Rydberg blockade on a 21-site patch of the maple-leaf lattice, at detuning Δ = 0

21 atoms sit on a triangular grid of spacing 1 (dots are empty):
   .   1   2   3   4
 5   6   7   8   9
  10  11   .  12  13
 .  14  15  16  17
   .  18  19  20   .
 .   .   .  21   .
A radius of 1.3 blockades 42 pairs. No such pair may be doubly excited. In units of half the Rabi frequency, H = −Σ σˣᵢ − Δk on the allowed configurations, where k counts excited atoms and Δ = 0. Bound the lowest energy E₀.

Bounds, including those on Hψ/ψ, ⟨k⟩ and the cliques' levels, are rounded outwards (lower ones down, upper ones up). Widths come from the printed bounds.

Keeping the blockade only inside the cliques {1,2,7}, {3,8,9}, {4}, {5,6,10}, {11,14,15}, {12,16,17}, {13}, {18}, {19,20,21} enlarges the space, which can only lower the energy. Each clique is then a superatom whose drive grows as √size, with lowest level −√3 > −1.733 and −√1 = −1, so E₀ ≥ −6×1.733 − 3×1 = −13.398.

Off-diagonal elements are ≤ 0, so E₀ ≥ min Hψ/ψ for any ψ > 0 (Barta). The N(k) configurations with k excitations leave at most F(k) atoms free to be excited. Take ψ = 0.65ᵏ. Then Hψ/ψ (last column) is lowest for an excited set that leaves the most free:
k | N | such a set | its free atoms | F | −k/0.65 − 0.65F ≥
0 | 1 | {} | {1…21} | 21 | −13.65
1 | 21 | {4} | {1,2,5,6,7,8,10…21} | 18 | −13.24
2 | 168 | {1,5} | {3,4,8,9,11…21} | 15 | −12.83
3 | 649 | {1,4,5} | {8,11…21} | 12 | −12.42
4 | 1278 | {1,4,5,8} | {11,13…21} | 10 | −12.66
5 | 1263 | {1,4,5,8,13} | {11,14,15,16,18,19,20,21} | 8 | −12.9
6 | 587 | {1,4,5,8,11,13} | {16,18,19,20,21} | 5 | −12.49
7 | 120 | {1,4,5,8,11,13,18} | {16,20,21} | 3 | −12.72
8 | 15 | {1,4,5,8,11,13,16,18} | {21} | 1 | −12.96
9 | 1 | {1,4,5,8,11,13,16,18,21} | {} | 0 | −13.85
So this ψ gives E₀ ≥ −13.85. From above, ψ = 0.55ᵏ weights the rows by N×0.3025ᵏ, mostly k = 0 (1.8%), k = 1 (11.5%), k = 2 (27.9%), k = 3 (32.6%), k = 4 (19.4%) and k = 5 (5.8%). The unrounded weights give ⟨k⟩ ≥ 2.772, so E₀ ≤ −(2/0.55)⟨k⟩ ≤ −10.08.

Now let ψ be any function of k. Barta gives E₀ ≥ −12.68 if every ratio r(k) = ψ(k+1)/ψ(k) has F(k)r(k) ≤ 12.68 − k/r(k−1). Rounding each down:
  r(0) = 12.68/21 → 0.6038
  r(1) = (12.68 − 1/0.6038)/18 → 0.6124
  r(2) = (12.68 − 2/0.6124)/15 → 0.6276
  r(3) = (12.68 − 3/0.6276)/12 → 0.6583
  r(4) = (12.68 − 4/0.6583)/10 → 0.6603
  r(5) = (12.68 − 5/0.6603)/8 → 0.6384
  r(6) = (12.68 − 6/0.6384)/5 → 0.6563
  r(7) = (12.68 − 7/0.6563)/3 → 0.6713
  r(8) = (12.68 − 8/0.6713)/1 → 0.7628
and finally 12.68 − 9/0.7628 ≈ 0.88 ≥ 0. This is a tridiagonal eigenproblem with squared off-diagonals (k+1)F(k) = 21, 36, 45, 48, 50, 48, 35, 24, 9. Rayleigh's upper bound replaces F(k) by its mean (k+1)N(k+1)/N(k), giving 21, 2²×168/21 ≈ 32.0, 3²×649/168 ≈ 34.8, 4²×1278/649 ≈ 31.5, 5²×1263/1278 ≈ 24.7, 6²×587/1263 ≈ 16.7, 7²×120/587 ≈ 10.0, 8²×15/120 ≈ 8.00, 9²×1/15 ≈ 5.40.

Or each excited atom brings its own factor:
atoms | neighbours | factor | true occupation ≈
4, 5, 21 | 4: {3,9} | 0.73 | 0.33
1, 13, 18 | 1: {2,6,7} | 0.73 | 0.27
2, 14, 17 | 2: {1,3,7,8} | 0.49 | 0.09
3, 10, 20 | 3: {2,4,8,9} | 0.49 | 0.08
6, 9, 19 | 6: {1,5,7,10,11} | 0.49 | 0.04
7, 12, 15 | 7: {1,2,6,8,11} | 0.49 | 0.06
8, 11, 16 | 8: {2,3,7,9,12} | 0.73 | 0.18
Of the 4103 configurations, none is worse than the first of these three:
  none excited, all free: −9×0.73 − 12×0.49 ≥ −12.450
  {1,4,5,8,11,13,16,18,21} excited, none free: −9/0.73 ≥ −12.329
  {3,7,10,12,15,20} excited, none free: −6/0.49 ≥ −12.245
So E₀ ≥ −12.450, against −13.85 with one factor.

Barta's and Rayleigh's bounds, each optimized separately, with parameters counted after symmetry and widths relative to the 10.4418 that driving provably gains:
  ψ(k), from the two tridiagonal eigenvalues (9 parameters): [−12.6793, −10.1075], 25%
  a factor per excited atom (7 parameters): [−12.3694, −10.3974], 19%
  × a function of k (15 parameters): [−11.5868, −10.4067], 11%
  × a factor per free atom (21 parameters, 0.4 s): [−10.6599, −10.4390], 2.1%
  × pair factors at distance 2 in the blockade graph (36 parameters, 1 s): [−10.5386, −10.4405], 0.94%
  eigenvector (all 4103 configurations): [−10.4419, −10.4418]

Elsewhere ψ(k) gives [−4.53, −4.22] at Δ = −4, [−23.52, −20.20] at Δ = 2 and [−180.46, −180.26] at Δ = 20. For large Δ the ends approach −9Δ − 9/Δ and −9Δ − 5.40/Δ.